Bound states of a network with eleven attractive vertices and one lead

The wires are BE, EN, GI, IK, KL, KN of length 1; AB, AC, BD, CF, DH, EG, GH, GJ, IM, JN, LM of length 2. A half-infinite lead starts at G. A continuous ψ has the energy ∫ψ′² + Σαψ(vertex)², with α = −2 at E, F, J and K; α = −1 at A, C, D, H, I, L and M; α = 0 at B, G and N. Count the levels λ = −κ² below the continuum, and bound them.

Bounds on λ and κ are rounded outwards (lower ones down, upper ones up), and for the supersolution κ coth κℓ is rounded down and κ/sinh κℓ up. Percentages and factors come from the printed bounds, and are rounded up.

For given vertex values, named after the vertices, the least energy is approached with ψ linear on the wires and nearly constant on the leads:

2B² + E²/2 − 3F²/2 + 5G²/2 + 3I²/2 − J² + K² + L²/2 + 5N²/2 − AB − AC − BD − 2BE − CF − DH − EG − 2EN − GH − 2GI − GJ − 2IK − IM − JN − 2KL − 2KN − LM
= −(3/2)(F + C/3)² + (1/6)(C − 3A)² − (3/2)(A + B/3)² + (13/6)(B − 3D/13 − 6E/13)² − (3/26)(D + 2E + 13H/3)² + (13/6)(H + 6E/13 − 3G/13)² + (1/26)(E − 7G − 26N)² − (J + G/2 + N/2)² + (3/4)(G − 4I/3 − 9N)² + (1/2)(L − 2K − M)² − (1/2)(M + I + 2K)² + (2/3)(I − 27N/2)² + (K − N)² − (413/2)N².

With six negative squares, there are exactly six negative levels.

Cutting every wire at its midpoint lowers all levels, and forcing ψ = 0 at a vertex's neighbours raises the lowest. Either way, each attractive vertex is left at the centre of a star, whose κ solves one equation.

vertex | cut star | pinned star
A, C, D, H, M | κ[2 tanh(κ)] = 1, κ ≤ 0.772 | unbound: Σ1/ℓ = 1 ≥ 1
E | κ[2 tanh(κ/2) + tanh(κ)] = 2, κ ≤ 1.107 | unbound: Σ1/ℓ = 5/2 ≥ 2
F | κ[tanh(κ)] = 2, κ ≤ 2.066 | κ[coth(2κ)] = 2, κ ≥ 1.99
I | κ[2 tanh(κ/2) + tanh(κ)] = 1, κ ≤ 0.745 | unbound: Σ1/ℓ = 5/2 ≥ 1
J | κ[2 tanh(κ)] = 2, κ ≤ 1.2 | κ[2 coth(2κ)] = 2, κ ≥ 0.957
K | κ[3 tanh(κ/2)] = 2, κ ≤ 1.223 | unbound: Σ1/ℓ = 3 ≥ 2
L | κ[tanh(κ/2) + tanh(κ)] = 1, κ ≤ 0.888 | unbound: Σ1/ℓ = 3/2 ≥ 1

So −4.27 ≤ λ₁ ≤ −3.96.

For given vertex values, the least energy plus κ²∫ψ² is a quadratic form. Its matrix Q has the diagonal α + κ×(leads) + Σκ coth κℓ and the off-diagonals −κ/sinh κℓ. At κ = 2.01, (κ coth κℓ, κ/sinh κℓ) is (2.083, 0.549) for ℓ = 1; (2.011, 0.073) for ℓ = 2. Rounded down and applied to (1, 1, 1, 1, 1, 20, 1, 1, 1, 1, 1, 1, 1, 1), Q gives

A: 3.022×1 − 0.073×(1 + 1) = 2.876
B: 6.105×1 − 0.073×(1 + 1) − 0.549×1 = 5.41
C: 3.022×1 − 0.073×(1 + 20) = 1.489
D: 3.022×1 − 0.073×(1 + 1) = 2.876
E: 4.177×1 − 0.549×(1 + 1) − 0.073×1 = 3.006
F: 0.011×20 − 0.073×1 = 0.147
G: 10.126×1 − 0.073×(1 + 1 + 1) − 0.549×1 = 9.358
H: 3.022×1 − 0.073×(1 + 1) = 2.876
I: 5.177×1 − 0.549×(1 + 1) − 0.073×1 = 4.006
J: 2.022×1 − 0.073×(1 + 1) = 1.876
K: 4.249×1 − 0.549×(1 + 1 + 1) = 2.602
L: 3.094×1 − 0.549×1 − 0.073×1 = 2.472
M: 3.022×1 − 0.073×(1 + 1) = 2.876
N: 6.177×1 − 0.549×(1 + 1) − 0.073×1 = 5.006

Such a positive vector with no negative row (a supersolution) makes Q positive semidefinite, so λ₁ ≥ −4.0401. In general Q has one negative pivot for each level below −κ². Take the pivots from A to N.

At κ = 2.001 they are 3.00, 6.08, 3.00, 3.00, 4.10, 0.00055, 10.1, 3.00, 5.12, 2.00, 4.17, 3.00, 3.00, 6.00, and at 2 the negative one is F's −0.00045, so −4.0041 ≤ λ₁ ≤ −4.0000.
At κ = 0.989 they are 1.06, 3.29, 0.980, 1.03, 1.41, −1.05, 5.32, 0.964, 2.50, 0.040, 1.62, 0.885, 0.894, 0.030, and at 0.988 the negative ones are F's −1.1 and N's −0.099, so −0.9782 ≤ λ₂ ≤ −0.9761.
At κ = 0.819 they are 0.767, 2.84, 0.617, 0.728, 1.01, −1.29, 4.57, 0.588, 2.13, −0.261, 1.27, 0.464, 0.305, 0.045, and at 0.818 the negative ones are F's −1.3, J's −0.26 and N's −0.028, so −0.6708 ≤ λ₃ ≤ −0.6691.
At κ = 0.642 they are 0.497, 2.33, 0.161, 0.419, 0.466, −2.45, 3.74, 0.032, 1.29, −0.697, 0.791, −0.222, 2.41, 0.339, and at 0.641 the negative ones are F's −2.5, J's −0.75, L's −0.27 and N's −0.15, so −0.4122 ≤ λ₄ ≤ −0.4108.
At κ = 0.559 they are 0.386, 2.05, −0.141, 0.357, 0.733, −0.837, 3.66, 0.033, 1.46, −0.718, 0.711, −0.475, 1.37, 0.474, and at 0.558 the negative ones are C's −0.15, F's −0.85, J's −0.76, L's −0.54 and N's −0.32, so −0.3125 ≤ λ₅ ≤ −0.3113.
At κ = 0.386 they are 0.191, 1.16, −1.88, 0.108, 0.013, −13.2, 1.50, −10.4, 1.39, −0.888, 0.475, −1.36, 0.723, 0.015, and at 0.385 the negative ones are C's −1.9, F's −23, H's −12, J's −0.89, L's −1.4 and N's −0.0018, so −0.14900 ≤ λ₆ ≤ −0.14822.

Against those upper bounds, κ² of the deepest cut stars overstates the binding energies by at most 6.8%, 54%, a factor of 2.2, a factor of 3.0, a factor of 2.6 and a factor of 4.1, and the supersolution, with κ set just above the numerical ground state's, overstates the first by at most 1.1%.